Ground state of a quantum tree with six Dirichlet ends

The wires are AB, AD, BC, DE, EF, EG, FH, FI, GJ, IK, JL, AO, BO, DO, GO, IO, JO of length 1. On each, the Hamiltonian is −d²/dx². At an end marked O, ψ = 0. At the vertices A to L, ψ is continuous and its outgoing slopes add up to zero. Bound the lowest level λ₁.

Bounds are rounded outwards (lower ones down, upper ones up), and the tabulated energies are rounded up. Gaps come from the printed bounds.

The total length is 17, and cutting BC, FH, IK or JL would isolate a part from O, so rearrangement onto an interval with one free end gives λ₁ ≥ π²/1156 ≥ 0.00853.

The torsion function w solves −w″ = 1. Its vertex values, named after the vertices, obey Σ(own − neighbour's)/ℓ = Σℓ/2, summed over a vertex's wires, of lengths ℓ:

6A − 2B − 2D = 3
−2A + 6B − 2C = 3
−2B + 2C = 1
−2A + 6D − 2E = 3
−2D + 6E − 2F − 2G = 3
−2E + 6F − 2H − 2I = 3
−2E + 6G − 2J = 3
−2F + 2H = 1
−2F + 6I − 2K = 3
−2G + 6J − 2L = 3
−2I + 2K = 1
−2J + 2L = 1

So (A, B, C, D, E, F, G, H, I, J, K, L) = (582, 593, 744, 700, 1065, 1314, 728, 1465, 959, 666, 1110, 817)/302.

wire | ℓ | w, with x from the first end | maximum | ∫w | ∫w²
AB | 1 | 291/151 + 81x/151 − x²/2 | 2.071 at x = 81/151 | 2.0287 | 4.117
AD | 1 | 291/151 + 269x/302 − x²/2 | 2.324 at x = 269/302 | 2.2058 | 4.880
BC | 1 | 593/302 + x − x²/2 | 2.464 at C | 2.2969 | 5.298
DE | 1 | 350/151 + 258x/151 − x²/2 | 3.526 at E | 3.0055 | 9.156
EF | 1 | 1065/302 + 200x/151 − x²/2 | 4.351 at F | 4.0221 | 16.235
EG | 1 | 1065/302 − 93x/151 − x²/2 | 3.526 at E | 3.0519 | 9.419
FH | 1 | 657/151 + x − x²/2 | 4.851 at H | 4.6843 | 21.965
FI | 1 | 657/151 − 102x/151 − x²/2 | 4.351 at F | 3.8466 | 14.913
GJ | 1 | 364/151 + 89x/302 − x²/2 | 2.454 at x = 89/302 | 2.3913 | 5.723
IK | 1 | 959/302 + x − x²/2 | 3.675 at K | 3.5088 | 12.334
JL | 1 | 333/151 + x − x²/2 | 2.705 at L | 2.5386 | 6.467
AO | 1 | 291/151 − 431x/302 − x²/2 | 1.927 at A | 1.0469 | 1.407
BO | 1 | 593/302 − 221x/151 − x²/2 | 1.964 at B | 1.0651 | 1.457
DO | 1 | 350/151 − 549x/302 − x²/2 | 2.318 at D | 1.2423 | 1.992
GO | 1 | 364/151 − 577x/302 − x²/2 | 2.411 at G | 1.2886 | 2.146
IO | 1 | 959/302 − 404x/151 − x²/2 | 3.175 at I | 1.6711 | 3.634
JO | 1 | 333/151 − 515x/302 − x²/2 | 2.205 at J | 1.1860 | 1.813

For a positive function, the least value of −w″/w is a lower bound (Barta), so λ₁ ≥ 1/max w ≥ 0.2061. As a trial state, w gives λ₁ ≤ ∫w/∫w² ≈ 41.081/122.96, at most 0.3342.

A bound on λ₂ comes from the trace of the Green function. Between vertices it is the inverse R of the conductance matrix, and 302R has the lower triangle

A: 144
B: 72 187
C: 72 187 489
D: 58 29 29 145
E: 30 15 15 75 195
F: 20 10 10 50 130 288
G: 12 6 6 30 78 52 152
H: 20 10 10 50 130 288 52 590
I: 10 5 5 25 65 144 26 144 223
J: 6 3 3 15 39 26 76 26 13 189
K: 10 5 5 25 65 144 26 144 223 13 525
L: 6 3 3 15 39 26 76 26 13 189 13 491

Setting ψ = 0 at all vertices lowers no level, and reduces Σ1/λₙ by T = Σℓ(Rᵤᵤ + Rᵤᵥ + Rᵥᵥ)/3 = (403 + 347 + 863 + 415 + 613 + 425 + 1166 + 655 + 417 + 971 + 869 + 144 + 187 + 145 + 152 + 223 + 189)/906 = 1364/151. It leaves the lowest levels π² and π². So 1/λ₁ ≤ T + 1/π², or λ₁ ≥ 0.1094, and 1/λ₂ ≤ T + 2/π² − 1/0.3342, or λ₂ ≥ 0.16. That fails to clear 0.3342.

Grounding one more vertex (ψ = 0 there) gives a lowest level of at most λ₂. The new torsion function peaks at 55/12 for A, 4.746 for B, 4.801 for C, 4.052 for D, 5/2 for E, 37/16 for F, 153/38 for G, 2.492 for H, 2.800 for I, 191/42 for J, 3.843 for K and 4.708 for L. With F grounded it has A = 13/8, B = 29/16, C = 37/16, D = 25/16, E = 25/16, G = 13/8, H = 1/2, I = 1, J = 29/16, K = 3/2, L = 37/16 and peaks at C and at L, so Barta gives λ₂ ≥ 0.432.

The energy of w is 41.081/122.96 ≈ 0.3341, and its variance is 17/122.96 − 0.3341² ≈ 0.02663. Temple's bound is 0.3341 − 0.02663/(0.432 − 0.3341), so λ₁ ≥ 0.0620, no better than Barta's 0.2061. Each further step solves −v″ = w and replaces w by v. The table gives its energy and variance, and Temple's bound both with λ₂ ≥ 0.432 and with λ₂ ≥ 0.627, which an exact count of levels proves.

step | upper | variance | lower, with 0.432 | with 0.627 | smaller gap/upper | time so far
1 | 0.33411 | 0.02663 | 0.0620 | 0.2431 | 27% | <1 ms
2 | 0.30998 | 0.002304 | 0.2910 | 0.3027 | 2.3% | 2 ms
3 | 0.304711 | 0.00052 | 0.3006 | 0.3030 | 0.56% | 4 ms
4 | 0.30349 | 0.000121 | 0.30254 | 0.30311 | 0.13% | 6 ms

With the bound on λ₂ at 2.07 times the last energy, this converges slowly. On a wire of length ℓ, a solution of energy k² is fixed by its end values, which allows an exact count. The number of levels below k² is Σ⌊kℓ/π⌋ plus the number of negative Gaussian pivots of the vertex matrix with diagonal Σ cot kℓ and off-diagonals −1/sin kℓ.

Here every kℓ is below π, so only the pivots count.

k | pivots, A to L | count
0.5505 | 4.89, 4.14, 0.747, 3.85, 3.94, 3.96, 3.74, 0.653, 2.45, 3.70, 0.084, 0.0056 | 0
0.5506 | 4.89, 4.14, 0.746, 3.84, 3.94, 3.96, 3.74, 0.652, 2.45, 3.70, 0.083, −0.0042 | 1

The count alone gives 0.30305 ≤ λ₁ ≤ 0.30317. The iteration's best lower bound is sharper, so in all 0.30311 ≤ λ₁ ≤ 0.30317.